Rydberg blockade on a 25-site patch of the honeycomb lattice, at detuning Δ = −1

25 atoms sit on a triangular grid of spacing 1 (dots are empty):
   .   .   .   1   .   .   .   .
 .   .   .   2   .   .   .   .
   .   .   .   3   4   .   .   .
 5   .   6   7   .   8   9   .
  10  11   .  12  13   .  14  15
 .   .  16  17   .  18  19   .
   .  20   .  21  22   .   .   .
 .   .  23   .   .  24   .   .
   .   .   .   .  25   .   .   .
A radius of 1.9 blockades 71 pairs. No such pair may be doubly excited. In units of half the Rabi frequency, H = −Σ σˣᵢ − Δk on the allowed configurations, where k counts excited atoms and Δ = −1. Bound the lowest energy E₀.

Bounds, including those on Hψ/ψ, ⟨k⟩ and the cliques' levels, are rounded outwards (lower ones down, upper ones up). Widths come from the printed bounds.

Keeping the blockade only inside the cliques {1,2}, {3,6,7,12}, {4,8,9,13}, {5,10}, {11,16,17,20}, {14,15,19}, {18,21,22,24}, {23}, {25} enlarges the space, which can only lower the energy. Each clique is then a superatom whose drive grows as √size, with lowest level −(−1 + √(1 + 4×4))/2 > −1.562, −(−1 + √(1 + 4×3))/2 > −1.303, −(−1 + √(1 + 4×2))/2 = −1 and −(−1 + √(1 + 4×1))/2 > −0.619, so E₀ ≥ −4×1.562 − 1.303 − 2×1 − 2×0.619 = −10.789.

Off-diagonal elements are ≤ 0, so E₀ ≥ min Hψ/ψ for any ψ > 0 (Barta). The N(k) configurations with k excitations leave at most F(k) atoms free to be excited. Take ψ = 0.45ᵏ. Then Hψ/ψ (last column) is lowest for an excited set that leaves the most free:
k | N | such a set | its free atoms | F | −k/0.45 + k − 0.45F ≥
0 | 1 | {} | {1…25} | 25 | −11.25
1 | 25 | {1} | {4…25} | 22 | −11.13
2 | 229 | {1,5} | {4,6,7,8,9,12…25} | 19 | −11
3 | 997 | {1,5,25} | {4,6,7,8,9,12…21,23} | 16 | −10.87
4 | 2233 | {1,5,6,20} | {4,8,9,13,14,15,18,19,21,22,24,25} | 12 | −10.29
5 | 2598 | {1,5,6,17,23} | {4,8,9,14,15,18,19,24,25} | 9 | −10.17
6 | 1509 | {1,5,6,17,23,25} | {4,8,9,14,15,18,19} | 7 | −10.49
7 | 395 | {1,4,5,6,17,23,25} | {14,15,18,19} | 4 | −10.36
8 | 42 | {1,4,5,6,15,17,18,23} | {25} | 1 | −10.23
9 | 1 | {1,4,5,6,15,17,18,23,25} | {} | 0 | −11
So this ψ gives E₀ ≥ −11.25. From above, ψ = 0.35ᵏ weights the rows by N×0.1225ᵏ, mostly k = 0 (10.1%), k = 1 (30.9%), k = 2 (34.7%), k = 3 (18.5%) and k = 4 (5.1%). The unrounded weights give ⟨k⟩ ≥ 1.799, so E₀ ≤ −(−1 + 2/0.35)⟨k⟩ ≤ −8.48.

Now let ψ be any function of k. Barta gives E₀ ≥ −10.73 if every ratio r(k) = ψ(k+1)/ψ(k) has F(k)r(k) ≤ 10.73 + k − k/r(k−1). Rounding each down:
  r(0) = 10.73/25 → 0.4292
  r(1) = (10.73 + 1 − 1/0.4292)/22 → 0.4272
  r(2) = (10.73 + 2 − 2/0.4272)/19 → 0.4235
  r(3) = (10.73 + 3 − 3/0.4235)/16 → 0.4153
  r(4) = (10.73 + 4 − 4/0.4153)/12 → 0.4248
  r(5) = (10.73 + 5 − 5/0.4248)/9 → 0.4399
  r(6) = (10.73 + 6 − 6/0.4399)/7 → 0.4415
  r(7) = (10.73 + 7 − 7/0.4415)/4 → 0.4687
  r(8) = (10.73 + 8 − 8/0.4687)/1 → 1.6615
and finally 10.73 + 9 − 9/1.6615 ≈ 14 ≥ 0. This is a tridiagonal eigenproblem with squared off-diagonals (k+1)F(k) = 25, 44, 57, 64, 60, 54, 49, 32, 9. Rayleigh's upper bound replaces F(k) by its mean (k+1)N(k+1)/N(k), giving 25, 2²×229/25 ≈ 36.6, 3²×997/229 ≈ 39.2, 4²×2233/997 ≈ 35.8, 5²×2598/2233 ≈ 29.1, 6²×1509/2598 ≈ 20.9, 7²×395/1509 ≈ 12.8, 8²×42/395 ≈ 6.81, 9²×1/42 ≈ 1.93.

Barta's and Rayleigh's bounds, each optimized separately, with parameters counted after symmetry and widths relative to the 8.6891 that driving provably gains:
  ψ(k), from the two tridiagonal eigenvalues (9 parameters): [−10.7282, −8.5067], 26%
  a factor per excited atom (25 parameters, 0.4 s): [−10.2537, −8.6704], 18%
  × a function of k (33 parameters, 0.8 s): [−9.4455, −8.6745], 8.9%
  × a factor per free atom (54 parameters, 1 s): [−8.7976, −8.6886], 1.3%
  eigenvector (all 8030 configurations): [−8.6892, −8.6891]

Elsewhere ψ(k) gives [−5.38, −4.80] at Δ = −4, [−14.16, −10.82] at Δ = 0, [−24.82, −19.67] at Δ = 2 and [−180.46, −180.09] at Δ = 20. For large Δ the ends approach −9Δ − 9/Δ and −9Δ − 1.93/Δ.